Li₃Be¹¹⁺ as a chain of two pairs: a lower bound from the local energy of a Jastrow function, built term by term from a shortlist

Two electrons move around these fixed nuclei, with positions (x, y, z) in bohr:
  1: charge 4 at (0, 0, −0.912)
  2: charge 3 at (0, 0, −0.212)
  3: charge 3 at (0, 0, 0.838)
  4: charge 3 at (0, 0, 1.538)
E is the ground-state energy. In atomic units, without the constant repulsion between the nuclei, H = −∇²/2 + V, where ∇ acts on the coordinates of both electrons, u is the distance between them, and V is 1/u plus the sum over electrons and nuclei of −(charge)/(distance). Write Δ for ∇².
A variational calculation with many Gaussians gives −30.331, a little above E (computed). The task is to prove a lower bound without a basis set.

Terms that are alike share a coefficient, and are written as sums:
  Σ is over all the nuclei
  Σ_A is over nucleus 1
  Σ_B is over nucleus 2
  Σ_C is over nucleus 3
  Σ_D is over nucleus 4
  Σ_K is over the pair (1, 2), 0.70 apart
  Σ_L is over the pair (3, 4), 0.70 apart
Inside a sum, a is an electron's distance from the first nucleus and b from the second. So |∇a| = 1 and Δa = 2/a, and c = ∇a·∇b is the cosine of the angle between the directions to the two nuclei. Also r² = x² + y² + z². A term for one electron stands for its sum over both.
Terms for both electrons depend on u and, inside a sum, on the electrons' distances a₁ and a₂ from the nucleus, on Hylleraas's coordinates s = a₁ + a₂ and t = a₁ − a₂, and on the scalar product h of their positions measured from it. In those terms p = a₁a₂, and c is instead h/p, the cosine of the angle between the electrons. Then
  |∇s|² = 2, |∇t|² = 2, |∇u|² = 2, |∇h|² = (s² + t²)/2, ∇s·∇t = 0, ∇s·∇u = s(1 − c)/u, ∇s·∇h = sc, ∇t·∇u = t(1 + c)/u, ∇t·∇h = −tc, ∇u·∇h = −u, Δs = 2s/p, Δt = −2t/p, Δu = 4/u, Δh = 0.

The local energy of φ = exp(−S) is
  W = Hφ/φ = V + ΔS/2 − |∇S|²/2.
For any state ψ, integration by parts gives ⟨ψ|H − W|ψ⟩ = ∫|∇ψ − ψ∇φ/φ|²/2 ≥ 0, so E ≥ inf W (Barta's inequality). Here S must be finite inside the region. It may have cusps, but no kink across a surface, which would add a delta function to W. W is concave in the coefficients of S, so optimizing them is a convex problem with one constraint for each configuration, and only a few constraints are active. Adding a multiple of f to S changes W at the rate Δf/2 − ∇S·∇f. It can raise the best bound by at most its coefficient times the sum of these rates, weighted by the active constraints' Lagrange multipliers. Limits are for ε → 0⁺. Where W diverges, the constraint is that its leading coefficient is not negative, and the rates are those of that coefficient. The rates use the printed coefficients. Multipliers and optimized values are only computed. The multipliers add up to 1, apart from those where W diverges, and negligible ones are left out. “Proved” means that W ≥ the bound was verified for all configurations by interval arithmetic on boxes, with 1/r as a coordinate far away, and with each pole bounded through its coefficient. In six dimensions that is costly, so only the last S is proved. To keep it affordable, the optimization holds the coefficient of each pole at a nucleus above 0.048, and that of 1/u above 0.15. The proved bound is rounded down, and the gaps and the final percentage come from the printed energies.

Start with S = α Σ_A(a) + β Σ_B(a) + γ Σ_C(a) + δ Σ_D(a), a product of orbitals on all the nuclei. W's poles at the nuclei must not be negative, so α ≥ 4, β ≥ 3, γ ≥ 3 and δ ≥ 3. But far away all the ∇a are parallel, so |∇S|² tends to at least 338, and the best bound is only −169. S needs each cusp only near its own nucleus.

The first new term comes from a scan of logarithms and reciprocals of sums over the nuclei, with constants sized from the charges and the variational calculation. Every candidate in turn is added, with all the coefficients roughly optimized, and one is picked by how much of the gap to the computed E it closes, with a penalty for its length. The other candidates shown are sampled afterwards, favouring those that gain, but leaving out any that beat it or nearly tie.

Round 1. About 220 candidates are tried for a term ηf, including these:
  f = ln(Σ_A(exp(−5a)) + Σ_B(exp(−5a)) + 1.5 Σ_C(exp(−5a)) + Σ_D(exp(−5a))).
  f = ln(Σ(exp(−3a))), for which, with m for the sum, ∇m = Σ((−3 exp(−3a))∇a), Δm = Σ((9 − 6/a) exp(−3a)) and Δf = Δm/m − |∇m|²/m².
  f = ln(Σ_A(exp(−5a)) + Σ_B(exp(−5a)) + 2 Σ_C(exp(−5a)) + Σ_D(exp(−5a))).
With all the coefficients optimized again:
  f | best η | bound
  ln(Σ_A(exp(−5a)) + Σ_B(exp(−5a)) + 1.5 Σ_C(exp(−5a)) + Σ_D(exp(−5a))) | −0.62 | −35.0
  ln(Σ(exp(−3a))) | −1.3 | −31.7
  ln(Σ_A(exp(−5a)) + Σ_B(exp(−5a)) + 2 Σ_C(exp(−5a)) + Σ_D(exp(−5a))) | −0.62 | −35.0
Keep ln(Σ(exp(−3a))), so that S = α Σ_A(a) + β Σ_B(a) + γ Σ_C(a) + δ Σ_D(a) + η ln(Σ(exp(−3a))).
Refined further, the optimum has η ≈ −1.25, δ ≈ 0.466, γ ≈ −0.0151, β ≈ −0.154 and α ≈ 0.777, and before rounding gives inf W ≈ −31.75 (computed), which leaves a gap of 1.4 to the computed E.
At the optimum, the active constraints are:
  (1) electron 1 at (0.34, 0, −0.7), 0.40 from nucleus 1; electron 2 at (−0.34, 0, −0.7), 0.40 from nucleus 1; u ≈ 0.68: multiplier 0.44
  (2) electron 1 at (−0.1, 0, −1.1), 0.21 from nucleus 1; electron 2 at (0.27, 0, −0.53), 0.42 from nucleus 2; u ≈ 0.68: multiplier 0.22
  (3) electron 1 at (−0.06, 0, −0.68), 0.24 from nucleus 1; electron 2 at (0.15, 0, 1.04), 0.25 from nucleus 3; u ≈ 1.7: multiplier 0.21
  (4) electron 1 at (0, 0, −1.07), 0.16 from nucleus 1; electron 2 at (0, 0, 0.07), 0.28 from nucleus 2; u ≈ 1.1: multiplier 0.13
  (5) electron 1 at (ε, 0, −0.212), on nucleus 2; electron 2 at (0.19, 0, −0.85), 0.20 from nucleus 1; u ≈ 0.67: εW → β − 2.56η − 3 (to three digits), multiplier 0.47

Later terms often gain nothing until others are there, so a larger search, which is not shown, first makes a shortlist. From about 350 simple terms, sized in the same way, it adds many to S, picking each to reduce the mean square of W's shortfall below a goal near the computed E. It then drops the least useful of them until 10 are left, and repeats the adding and dropping twice more.
The later rounds go back to the S of round 1, and only decide in what order to add these terms, and when to stop. Each optimizes roughly with every unused one, then fully with the three that look best, and keeps the best of those. Their pairs are tried too, and the best pair is kept instead if it does clearly better and none of the three gains much alone. Only then are the pairs shown, without near-ties. A few other terms are drawn at random for comparison. They are never kept, and are left out if they nearly tie with the best of the three, or beat it.

Round 2. The shortlist has 10 candidates for a term ζf, and these look best:
  f = Σ(u²/(0.3 + s + u)²), Δf = Σ(12/(0.3 + s + u)² − 8s(1 − c)/(0.3 + s + u)³ − 24u/(0.3 + s + u)³ − 4su²/(p(0.3 + s + u)³) + 12su(1 − c)/(0.3 + s + u)⁴ + 24u²/(0.3 + s + u)⁴).
  f = ln(2 Σ_A(exp(−2a)) + Σ_B(exp(−2a)) + Σ_C(exp(−2a)) + Σ_D(exp(−2a))).
  f = ln(1 + u), Δf = 4/(u(1 + u)) − 2/(1 + u)².
Others, for comparison:
  f = ln(Σ_A(exp(−3a)) + 30 Σ_B(exp(−3a)) + Σ_C(exp(−3a)) + Σ_D(exp(−3a))).
  f = ln(2 Σ_A(exp(−3a)) + Σ_B(exp(−3a)) + Σ_C(exp(−3a)) + Σ_D(exp(−3a))).
  f = Σ_K(a/(a + b)), Δf = Σ_K(2/(a(a + b)) − 2(2 + c)/(a + b)² − 2a/(b(a + b)²) + 4a(1 + c)/(a + b)³).
  f = ln(Σ_A(exp(−2a)) + Σ_B(exp(−2a)) + Σ_C(exp(−2a)) + 1.5 Σ_D(exp(−2a))).
With all the coefficients optimized again:
  f | rates at (1), (2), (3), (4), (5) | weighted sum | best ζ | bound
  Σ(u²/(0.3 + s + u)²) | −2.1, −1.8, −0.57, −2.6, −0.20 | −1.9 | −0.24 | −31.57
  ln(2 Σ_A(exp(−2a)) + Σ_B(exp(−2a)) + Σ_C(exp(−2a)) + Σ_D(exp(−2a))) | 3.2, 1.1, −5.8, −2.3, −1.2 | −0.43 | −0.42 | −31.64
  ln(1 + u) | −2.7, −2.3, 0.28, −2.8, 0 | −2.0 | −0.23 | −31.53
  ln(Σ_A(exp(−3a)) + 30 Σ_B(exp(−3a)) + Σ_C(exp(−3a)) + Σ_D(exp(−3a))) | 1.7, 6.4, −9.1, 4.7, −3.0 | −0.55 | −0.077 | −31.74
  ln(2 Σ_A(exp(−3a)) + Σ_B(exp(−3a)) + Σ_C(exp(−3a)) + Σ_D(exp(−3a))) | 5.5, 1.8, −7.7, −4.3, −2.3 | −0.44 | −0.43 | −31.64
  Σ_K(a/(a + b)) | −0.91, −0.51, 0.59, 0.27, −1.4 | −1.0 | −0.10 | −31.68
  ln(Σ_A(exp(−2a)) + Σ_B(exp(−2a)) + Σ_C(exp(−2a)) + 1.5 Σ_D(exp(−2a))) | 3.26, 1.87, −5.92, −1.90, −1.41 | −0.31 | −0.44 | −31.70
Keep ln(1 + u), so that S = α Σ_A(a) + β Σ_B(a) + γ Σ_C(a) + δ Σ_D(a) + η ln(Σ(exp(−3a))) + ζ ln(1 + u).
Refined further, the optimum has ζ ≈ −0.23, η ≈ −1.25, δ ≈ 0.648, γ ≈ −0.151, β ≈ −0.151 and α ≈ 0.871, and before rounding gives inf W ≈ −31.53 (computed), which leaves a gap of 1.2.
At the optimum, the active constraints are:
  (1) electron 1 at (0.22, 0, 1.01), 0.28 from nucleus 3; electron 2 at (0.19, 0, −0.7), 0.28 from nucleus 1; u ≈ 1.7: multiplier 0.67
  (2) electron 1 at (0.06, 0, −1.19), 0.28 from nucleus 1; electron 2 at (0.27, 0, −0.5), 0.39 from nucleus 2; u ≈ 0.72: multiplier 0.26
  (3) electron 1 at (0, 0, −1.08), 0.17 from nucleus 1; electron 2 at (0, 0, −1.71), 0.80 from nucleus 1; u ≈ 0.63: multiplier 0.07
  (4) electron 1 at (ε, 0, −0.212), on nucleus 2; electron 2 at (0.19, 0, −0.85), 0.20 from nucleus 1; u ≈ 0.67: εW → β − 2.56η − 3 (to three digits), multiplier 0.31
  (5) electron 1 at (ε, 0, 0.838), on nucleus 3; electron 2 at (0.37, 0, −0.75), 0.40 from nucleus 1; u ≈ 1.6: εW → γ − 2.56η − 3 (to three digits), multiplier 0.05

Round 3. The shortlist has nine candidates for a term κf, and these look best:
  f = ln(Σ_A(exp(−3a)) + 0.03 Σ_B(exp(−3a)) + Σ_C(exp(−3a)) + Σ_D(exp(−3a))).
  f = √(0.3 + r²), Δf = 3/√(0.3 + r²) − r²/((0.3 + r²)√(0.3 + r²)).
  f = ln(2 Σ_A(exp(−2a)) + Σ_B(exp(−2a)) + Σ_C(exp(−2a)) + Σ_D(exp(−2a))).
Others, for comparison:
  f = Σ_B(1/(0.03 + a²)), Δf = Σ_B(8a²/(0.03 + a²)³ − 6/(0.03 + a²)²).
  f = ln(Σ_A(exp(−5a)) + Σ_B(exp(−5a)) + Σ_C(exp(−5a)) + 5 Σ_D(exp(−5a))).
  f = ln(30 Σ_A(exp(−2a)) + Σ_B(exp(−2a)) + Σ_C(exp(−2a)) + Σ_D(exp(−2a))).
With all the coefficients optimized again:
  f | rates at (1), (2), (3), (4), (5) | weighted sum | best κ | bound
  ln(Σ_A(exp(−3a)) + 0.03 Σ_B(exp(−3a)) + Σ_C(exp(−3a)) + Σ_D(exp(−3a))) | −3.5, 3.5, 8.4, −0.45, −2.7 | −1.1 | −0.046 | −31.49
  √(0.3 + r²) | 1.4, −2.9, −7.7, 0, 0 | −0.36 | −0.19 | −31.49
  ln(2 Σ_A(exp(−2a)) + Σ_B(exp(−2a)) + Σ_C(exp(−2a)) + Σ_D(exp(−2a))) | −2.0, 3.4, 6.8, −1.2, −1.4 | −0.42 | −0.29 | −31.44
  Σ_B(1/(0.03 + a²)) | 8.1, 65, 19, 0, 0 | 24 | no gain (meaning under about 1% of what is left to gain)
  ln(Σ_A(exp(−5a)) + Σ_B(exp(−5a)) + Σ_C(exp(−5a)) + 5 Σ_D(exp(−5a))) | 2.3, 11, 14, −4.8, −4.3 | 3.7 | 0.029 | −31.46
  ln(30 Σ_A(exp(−2a)) + Σ_B(exp(−2a)) + Σ_C(exp(−2a)) + Σ_D(exp(−2a))) | −1.55, 1.60, 5.56, −0.234, −0.879 | −0.35 | −0.096 | −31.50
Some pairs, as κf + νg:
  f | g | best κ, ν | bound
  ln(2 Σ_A(exp(−2a)) + Σ_B(exp(−2a)) + Σ_C(exp(−2a)) + Σ_D(exp(−2a))) | ln(Σ_A(exp(−3a)) + 0.03 Σ_B(exp(−3a)) + Σ_C(exp(−3a)) + Σ_D(exp(−3a))) | −0.89, 0.11 | −31.39
  ln(2 Σ_A(exp(−2a)) + Σ_B(exp(−2a)) + Σ_C(exp(−2a)) + Σ_D(exp(−2a))) | √(0.3 + r²) | −0.58, 0.20 | −31.43
  ln(Σ_A(exp(−3a)) + 0.03 Σ_B(exp(−3a)) + Σ_C(exp(−3a)) + Σ_D(exp(−3a))) | √(0.3 + r²) | −0.016, −0.11 | −31.49
Keep ln(2 Σ_A(exp(−2a)) + Σ_B(exp(−2a)) + Σ_C(exp(−2a)) + Σ_D(exp(−2a))) and ln(Σ_A(exp(−3a)) + 0.03 Σ_B(exp(−3a)) + Σ_C(exp(−3a)) + Σ_D(exp(−3a))), so that S = α Σ_A(a) + β Σ_B(a) + γ Σ_C(a) + δ Σ_D(a) + η ln(Σ(exp(−3a))) + ζ ln(1 + u) + κ ln(2 Σ_A(exp(−2a)) + Σ_B(exp(−2a)) + Σ_C(exp(−2a)) + Σ_D(exp(−2a))) + ν ln(Σ_A(exp(−3a)) + 0.03 Σ_B(exp(−3a)) + Σ_C(exp(−3a)) + Σ_D(exp(−3a))).
Refined further, the optimum has ν ≈ 0.11, κ ≈ −0.909, ζ ≈ −0.226, η ≈ −0.826, δ ≈ 0.408, γ ≈ −0.0133, β ≈ −0.125 and α ≈ 0.676, and before rounding gives inf W ≈ −31.39 (computed), which leaves a gap of 1.1.
At the optimum, the active constraints are:
  (1) electron 1 at (0.236, 0.001, −0.795), 0.26 from nucleus 1; electron 2 at (0.269, 0, 0.913), 0.28 from nucleus 3; u ≈ 1.7: multiplier 0.62
  (2) electron 1 at (0.2, 0, −0.99), 0.21 from nucleus 1; electron 2 at (0.3, 0, −0.27), 0.31 from nucleus 2; u ≈ 0.73: multiplier 0.33
  (3) electron 1 at (0, 0, −1.11), 0.20 from nucleus 1; electron 2 at (0, 0, 0.06), 0.27 from nucleus 2; u ≈ 1.2: multiplier 0.05
  (4) electron 1 at (ε, 0, −0.212), on nucleus 2; electron 2 at (0.18, 0, −1.03), 0.22 from nucleus 1; u ≈ 0.84: εW → β − 2.56η − 1.22κ − 0.449ν − 3 (to three digits), multiplier 0.46

Round 4. The shortlist has seven candidates for a term τf, and these look best:
  f = ln(Σ(a)), for which, with m for the sum, ∇m = Σ((1)∇a), Δm = Σ(2/a) and Δf = Δm/m − |∇m|²/m².
  f = Σ_C(√(0.3 + a²)), Δf = Σ_C(3/√(0.3 + a²) − a²/((0.3 + a²)√(0.3 + a²))).
  f = ln(Σ_A(exp(−5a)) + Σ_B(exp(−5a)) + Σ_C(exp(−5a)) + 0.1 Σ_D(exp(−5a))).
Others, for comparison:
  f = Σ_B(u/(0.3 + s)), Δf = Σ_B(4/(u(0.3 + s)) − 2s(1 − c)/(u(0.3 + s)²) − 2su/(p(0.3 + s)²) + 4u/(0.3 + s)³).
  f = ln(Σ_A(exp(−4a)) + Σ_B(exp(−4a)) + 2 Σ_C(exp(−4a)) + Σ_D(exp(−4a))).
With all the coefficients optimized again:
  f | rates at (1), (2), (3), (4) | weighted sum | best τ | bound
  ln(Σ(a)) | 0.22, −1.4, −0.48, 0.29 | −0.22 | −0.28 | −31.37
  Σ_C(√(0.3 + a²)) | 1.37, −1.64, −0.693, 0 | 0.27 | 0.65 | −31.31
  ln(Σ_A(exp(−5a)) + Σ_B(exp(−5a)) + Σ_C(exp(−5a)) + 0.1 Σ_D(exp(−5a))) | −0.48, 1.8, −2.9, −4.8 | −2.1 | −0.11 | −31.27
  Σ_B(u/(0.3 + s)) | 0.38, 0.97, −2.7, −0.65 | 0.12 | no gain
  ln(Σ_A(exp(−4a)) + Σ_B(exp(−4a)) + 2 Σ_C(exp(−4a)) + Σ_D(exp(−4a))) | 0.56, 2.3, −0.73, −3.7 | −0.63 | −0.21 | −31.35
Keep ln(Σ_A(exp(−5a)) + Σ_B(exp(−5a)) + Σ_C(exp(−5a)) + 0.1 Σ_D(exp(−5a))), so that S = α Σ_A(a) + β Σ_B(a) + γ Σ_C(a) + δ Σ_D(a) + η ln(Σ(exp(−3a))) + ζ ln(1 + u) + κ ln(2 Σ_A(exp(−2a)) + Σ_B(exp(−2a)) + Σ_C(exp(−2a)) + Σ_D(exp(−2a))) + ν ln(Σ_A(exp(−3a)) + 0.03 Σ_B(exp(−3a)) + Σ_C(exp(−3a)) + Σ_D(exp(−3a))) + τ ln(Σ_A(exp(−5a)) + Σ_B(exp(−5a)) + Σ_C(exp(−5a)) + 0.1 Σ_D(exp(−5a))).
Refined further, the optimum has τ ≈ −0.11, ν ≈ 0.182, κ ≈ −1.79, ζ ≈ −0.248, η ≈ −0.185, δ ≈ 0.123, γ ≈ 0.171, β ≈ −0.055 and α ≈ 0.467, and before rounding gives inf W ≈ −31.27 (computed), which leaves a gap of 0.94.
At the optimum, the active constraints are:
  (1) electron 1 at (0.164, 0, −1.004), 0.19 from nucleus 1; electron 2 at (0.272, 0, −0.27), 0.28 from nucleus 2; u ≈ 0.74: multiplier 0.517
  (2) electron 1 at (0.24, 0, −0.71), 0.31 from nucleus 1; electron 2 at (0.28, 0, 0.16), 0.47 from nucleus 2; u ≈ 0.87: multiplier 0.33
  (3) electron 1 at (0.26, 0, −0.64), 0.38 from nucleus 1; electron 2 at (0.37, 0, 0.9), 0.38 from nucleus 3; u ≈ 1.5: multiplier 0.15
  (4) electron 1 at (0, 0, −1.05), 0.14 from nucleus 1; electron 2 at (0, 0, 1.89), 0.35 from nucleus 4; u ≈ 2.9: multiplier 0.003
  (5) electron 1 at (ε, 0, −0.212), on nucleus 2; electron 2 at (0.18, 0, −1.03), 0.22 from nucleus 1; u ≈ 0.84: εW → β − 2.56η − 1.22κ − 0.449ν − 4.83τ − 3 (to three digits), multiplier 0.51

Round 5. The shortlist has six candidates for a term ξf, and these look best:
  f = Σ(u²/(0.3 + s + u)²).
  f = √(0.3 + r²).
  f = Σ_C(√(0.3 + a²)).
Others, for comparison:
  f = ln(Σ_A(exp(−5a)) + 0.2 Σ_B(exp(−5a)) + Σ_C(exp(−5a)) + Σ_D(exp(−5a))).
  f = Σ_L(ab/(a + b)), Δf = Σ_L(2a/(b(a + b)) + 2b/(a(a + b)) + 2c/(a + b) − 2a(2 + c)/(a + b)² − 2b(2 + c)/(a + b)² + 4ab(1 + c)/(a + b)³).
  f = Σ_B(1/(0.03 + a²)).
  f = Σ_K((a − b)²), Δf = Σ_K(12 − 4a/b − 4b/a − 4c).
With all the coefficients optimized again:
  f | rates at (1), (2), (3), (4), (5) | weighted sum | best ξ | bound
  Σ(u²/(0.3 + s + u)²) | 0.068, 0.80, 0.72, −1.1, −0.18 | 0.31 | 0.19 | −31.230
  √(0.3 + r²) | −1.03, 1.98, 0.569, −7.37, 0 | 0.18 | 0.29 | −31.245
  Σ_C(√(0.3 + a²)) | −1.8, 2.9, 0.96, −7.4, 0 | 0.15 | 0.64 | −31.229
  ln(Σ_A(exp(−5a)) + 0.2 Σ_B(exp(−5a)) + Σ_C(exp(−5a)) + Σ_D(exp(−5a))) | 0.056, 5.9, 7.3, −2.2, −4.2 | 0.92 | no gain
  Σ_L(ab/(a + b)) | −1.05, 1.62, −0.248, −3.72, 0 | −0.057 | −0.38 | −31.264
  Σ_B(1/(0.03 + a²)) | 150, 59, 20, 18, 0 | 100 | 0.00018 | −31.257
  Σ_K((a − b)²) | −1.9, 2.1, 2.9, −8.6, −1.4 | −0.59 | no gain
Some pairs, as ξf + θg:
  f | g | best ξ, θ | bound
  Σ(u²/(0.3 + s + u)²) | √(0.3 + r²) | 0.24, 0.23 | −31.20
  Σ_C(√(0.3 + a²)) | √(0.3 + r²) | 0.65, 0.14 | −31.21
  Σ_C(√(0.3 + a²)) | Σ(u²/(0.3 + s + u)²) | 0.54, 0.27 | −31.16
Keep Σ_C(√(0.3 + a²)) and Σ(u²/(0.3 + s + u)²), so that S = α Σ_A(a) + β Σ_B(a) + γ Σ_C(a) + δ Σ_D(a) + η ln(Σ(exp(−3a))) + ζ ln(1 + u) + κ ln(2 Σ_A(exp(−2a)) + Σ_B(exp(−2a)) + Σ_C(exp(−2a)) + Σ_D(exp(−2a))) + ν ln(Σ_A(exp(−3a)) + 0.03 Σ_B(exp(−3a)) + Σ_C(exp(−3a)) + Σ_D(exp(−3a))) + τ ln(Σ_A(exp(−5a)) + Σ_B(exp(−5a)) + Σ_C(exp(−5a)) + 0.1 Σ_D(exp(−5a))) + ξ Σ_C(√(0.3 + a²)) + θ Σ(u²/(0.3 + s + u)²).
Refined further, the optimum has θ ≈ 0.269, ξ ≈ 0.551, τ ≈ −0.0952, ν ≈ 0.182, κ ≈ −1.97, ζ ≈ −0.425, η ≈ −0.174, δ ≈ −0.184, γ ≈ −0.0746, β ≈ −0.102 and α ≈ 0.3, and before rounding gives inf W ≈ −31.16 (computed), which leaves a gap of 0.83.
At the optimum, the active constraints with the largest multipliers, apart from those where W diverges, are:
  (1) electron 1 at (0.147, 0, −1.016), 0.18 from nucleus 1; electron 2 at (0.236, 0, −0.247), 0.24 from nucleus 2; u ≈ 0.77: multiplier 0.42
  (2) electron 1 at (0.22, 0, −0.65), 0.34 from nucleus 1; electron 2 at (0.5, 0, 0.95), 0.51 from nucleus 3; u ≈ 1.6: multiplier 0.31
  (3) electron 1 at (0.22, 0, −0.76), 0.27 from nucleus 1; electron 2 at (0.3, 0, 0.12), 0.45 from nucleus 2; u ≈ 0.88: multiplier 0.17
  (4) electron 1 at (−0.22, 0, −0.7), 0.31 from nucleus 1; electron 2 at (0.28, 0, 0.11), 0.43 from nucleus 2; u ≈ 0.95: multiplier 0.07

Round 6. The shortlist has four candidates for a term ωf, and these look best:
  f = √(0.3 + r²).
  f = ln(Σ(a)).
  f = Σ_B(t²/(0.5 + u)²), Δf = Σ_B(4/(0.5 + u)² − 4t²/(p(0.5 + u)²) − 8t²(2 + c)/(u(0.5 + u)³) + 12t²/(0.5 + u)⁴).
Others, for comparison:
  f = ln(Σ_A(exp(−5a)) + Σ_B(exp(−5a)) + Σ_C(exp(−5a)) + 5 Σ_D(exp(−5a))).
  f = ln(Σ_A(exp(−8a)) + Σ_B(exp(−8a)) + 0.1 Σ_C(exp(−8a)) + Σ_D(exp(−8a))).
With all the coefficients optimized again:
  f | best ω | bound
  √(0.3 + r²) | no gain
  ln(Σ(a)) | −0.42 | −31.129
  Σ_B(t²/(0.5 + u)²) | −0.067 | −31.128
  ln(Σ_A(exp(−5a)) + Σ_B(exp(−5a)) + Σ_C(exp(−5a)) + 5 Σ_D(exp(−5a))) | no gain
  ln(Σ_A(exp(−8a)) + Σ_B(exp(−8a)) + 0.1 Σ_C(exp(−8a)) + Σ_D(exp(−8a))) | no gain
Some pairs, as ωf + σg:
  f | g | best ω, σ | bound
  Σ_B(t²/(0.5 + u)²) | ln(Σ(a)) | −0.060, −0.44 | −31.10
  Σ_B(t²/(0.5 + u)²) | √(0.3 + r²) | −0.073, 0.093 | −31.12
  ln(Σ(a)) | √(0.3 + r²) | −0.47, 0.31 | −31.07
Keep ln(Σ(a)) and √(0.3 + r²), so that S = α Σ_A(a) + β Σ_B(a) + γ Σ_C(a) + δ Σ_D(a) + η ln(Σ(exp(−3a))) + ζ ln(1 + u) + κ ln(2 Σ_A(exp(−2a)) + Σ_B(exp(−2a)) + Σ_C(exp(−2a)) + Σ_D(exp(−2a))) + ν ln(Σ_A(exp(−3a)) + 0.03 Σ_B(exp(−3a)) + Σ_C(exp(−3a)) + Σ_D(exp(−3a))) + τ ln(Σ_A(exp(−5a)) + Σ_B(exp(−5a)) + Σ_C(exp(−5a)) + 0.1 Σ_D(exp(−5a))) + ξ Σ_C(√(0.3 + a²)) + θ Σ(u²/(0.3 + s + u)²) + ω ln(Σ(a)) + σ√(0.3 + r²).
Refined further, the optimum has σ ≈ 0.314, ω ≈ −0.463, θ ≈ 0.276, ξ ≈ 0.461, τ ≈ −0.0831, ν ≈ 0.171, κ ≈ −2.32, ζ ≈ −0.425, η ≈ −0.067, δ ≈ −0.138, γ ≈ −0.122, β ≈ −0.0634 and α ≈ 0.0809, and before rounding gives inf W ≈ −31.07 (computed), which leaves a gap of 0.74.
At the optimum, the active constraints with the largest multipliers, apart from those where W diverges, are:
  (1) electron 1 at (0.21, 0, −0.81), 0.23 from nucleus 1; electron 2 at (0.37, 0, 0.06), 0.46 from nucleus 2; u ≈ 0.88: multiplier 0.37
  (2) electron 1 at (0.2, 0, −0.25), 0.20 from nucleus 2; electron 2 at (0.17, 0, −1.06), 0.23 from nucleus 1; u ≈ 0.81: multiplier 0.29
  (3) electron 1 at (0.2, 0, −0.65), 0.33 from nucleus 1; electron 2 at (0.59, 0, 0.93), 0.60 from nucleus 3; u ≈ 1.6: multiplier 0.18
  (4) electron 1 at (0.22, 0, −0.63), 0.36 from nucleus 1; electron 2 at (0.75, 0, 1.98), 0.87 from nucleus 4; u ≈ 2.7: multiplier 0.12

Round 7. The shortlist has two candidates for a term λf:
  f = Σ_A(t²/(0.5 + u)²), Δf = Σ_A(4/(0.5 + u)² − 4t²/(p(0.5 + u)²) − 8t²(2 + c)/(u(0.5 + u)³) + 12t²/(0.5 + u)⁴).
  f = Σ_B(t²/(0.5 + u)²).
With all the coefficients optimized again:
  f | best λ | bound
  Σ_A(t²/(0.5 + u)²) | −0.059 | −31.02
  Σ_B(t²/(0.5 + u)²) | −0.072 | −31.04
One pair, as λf + μg:
  f | g | best λ, μ | bound
  Σ_A(t²/(0.5 + u)²) | Σ_B(t²/(0.5 + u)²) | −0.063, −0.060 | −30.96
Keep Σ_A(t²/(0.5 + u)²) and Σ_B(t²/(0.5 + u)²), so that S = α Σ_A(a) + β Σ_B(a) + γ Σ_C(a) + δ Σ_D(a) + η ln(Σ(exp(−3a))) + ζ ln(1 + u) + κ ln(2 Σ_A(exp(−2a)) + Σ_B(exp(−2a)) + Σ_C(exp(−2a)) + Σ_D(exp(−2a))) + ν ln(Σ_A(exp(−3a)) + 0.03 Σ_B(exp(−3a)) + Σ_C(exp(−3a)) + Σ_D(exp(−3a))) + τ ln(Σ_A(exp(−5a)) + Σ_B(exp(−5a)) + Σ_C(exp(−5a)) + 0.1 Σ_D(exp(−5a))) + ξ Σ_C(√(0.3 + a²)) + θ Σ(u²/(0.3 + s + u)²) + ω ln(Σ(a)) + σ√(0.3 + r²) + λ Σ_A(t²/(0.5 + u)²) + μ Σ_B(t²/(0.5 + u)²).
Refined further, the optimum has μ ≈ −0.0598, λ ≈ −0.0647, σ ≈ 0.493, ω ≈ −0.591, θ ≈ 0.203, ξ ≈ 0.435, τ ≈ −0.105, ν ≈ 0.161, κ ≈ −2.33, ζ ≈ −0.425, η ≈ −0.0122, δ ≈ −0.158, γ ≈ −0.119, β ≈ −0.0827 and α ≈ 0.0224, and before rounding gives inf W ≈ −30.96 (computed), which leaves a gap of 0.63.

With the coefficients rounded one at a time, optimizing the rest again, and with room left for the interval arithmetic,
  S = 0.03 Σ_A(a) − 0.085 Σ_B(a) − 0.12 Σ_C(a) − 0.12 Σ_D(a) − 0.04 ln(Σ(exp(−3a))) − 0.42 ln(1 + u) − 2.3 ln(2 Σ_A(exp(−2a)) + Σ_B(exp(−2a)) + Σ_C(exp(−2a)) + Σ_D(exp(−2a))) + 0.16 ln(Σ_A(exp(−3a)) + 0.03 Σ_B(exp(−3a)) + Σ_C(exp(−3a)) + Σ_D(exp(−3a))) − 0.1 ln(Σ_A(exp(−5a)) + Σ_B(exp(−5a)) + Σ_C(exp(−5a)) + 0.1 Σ_D(exp(−5a))) + 0.4 Σ_C(√(0.3 + a²)) + 0.2 Σ(u²/(0.3 + s + u)²) − 0.6 ln(Σ(a)) + 0.5√(0.3 + r²) − 0.07 Σ_A(t²/(0.5 + u)²) − 0.06 Σ_B(t²/(0.5 + u)²)
is proved to give E ≥ −31.19. Less room was tried first, but a trial run of the proof failed or looked too costly. Without the electrons' repulsion the energy would be −32.23 (computed), so the bound recovers about 55% of what the repulsion adds.